Ground state of 6 particles with the Coulomb repulsion 1/r on an open cylinder

6 identical classical particles lie on the cylinder ρ = 1, 0 ≤ z ≤ 1 (ρ is the distance from the z axis). Each of the 15 pairs adds v = 1/r, with r the straight-line distance. Enclose the lowest energy E₀ over all configurations.

Bounds, including the cost of any other n, are rounded outwards (lower ones down, upper ones up). Gaps come from the printed bounds.

The tangent in r² at r = 1.73 gives v ≥ 0.86705 − 0.096568r² (rounded outwards). All points lie in a ball of squared radius 1.25, so Σ_pairs r² ≤ 45, and E₀ ≥ 8.660. A regular 6-gon at ρ = 1 has the distances 1, 1.732, 2. Unrounded, they give v = 1.00, 0.577, 0.500, so E₀ ≤ 10.97.

The best of 600 numerical descents (point group D3d), with its particles grouped by place on the meridian, and with distances and energies from the unrounded positions:
particles | ρ | z | azimuths φ (°) | nearest r | Σv within
3 | 1 | 0 | 0 120 240 | 1.414 | 1.7320508
3 | 1 | 1 | 60 180 300 | 1.414 | 1.7320508
Pairs between rows add 5.5842815. The total, verified and rounded up, gives E₀ ≤ 9.048384.

Let K(x, x′) = Σ_m K_m(s, s′) cos m(φ − φ′), s being the place on the meridian. If each K_m is a positive semidefinite form in a few functions of s, then Σ_ij K, with i = j included, is a sum of squares. Subtracting it and sharing the one-body terms among the pairs gives E₀ ≥ 15 min [v − 2K(x, x′) + W(x) + W(x′)] with W = −K(x, x)/5. With functions adapted to the trial configuration above, a semidefinite program picks K at sampled positions, and the minimum is then bounded rigorously on small cells that cover all positions. Its dual, the relaxed optimum, is a pair distribution that no configuration need have. The table gives its (uncertified) particle count and mean z in zones cut midway between the rows above. Gaps are relative to 6a|v′(a)| = 4.26, with a = 1.41 the median nearest distance.
functions for m = 0, 1, … | relaxed optimum | lower bound | gap | seconds
3 1 | 3 at ≈0, 3 at 1 | 8.658 | 9.2% | 6.3
3 2 1 | 3 at ≈0, 3 at 1 | 9.0294 | 0.45% | 7.6
4 3 2 2 1 | 3 at ≈0, 3 at 1 | 9.048303 | 0.0019% | 5.8

Most of the best kernel's gap of 8.1×10⁻⁵ is lost in passing from sampled positions to whole cells.

The number n of particles with z < 0.5 is 3 in the trial and 3 in the best kernel's relaxed optimum. Once n is fixed, pairs with two, one or no particles there can have separate minima. For n = 3 a new kernel gives 3 × 0.60246398 + 9 × 0.603668019 + 3 × 0.6026418 ≥ 9.048329. One more kernel is made for n = 0 to 2 together and one for n = 4 to 6 together (18 s in all), and each n takes the best bound from any kernel, the earlier ones included:
n | E, at least
0 | 9.644958
1 | 9.599116
2 | 9.328370
3 | 9.048329
4 | 9.325333
5 | 9.599298
6 | 9.645931
Every ground state thus has n = 3, and any other n costs at least 0.27 more. In all, 9.048329 ≤ E₀ ≤ 9.048384, a gap of 0.0013% against the tangent's 9.1%.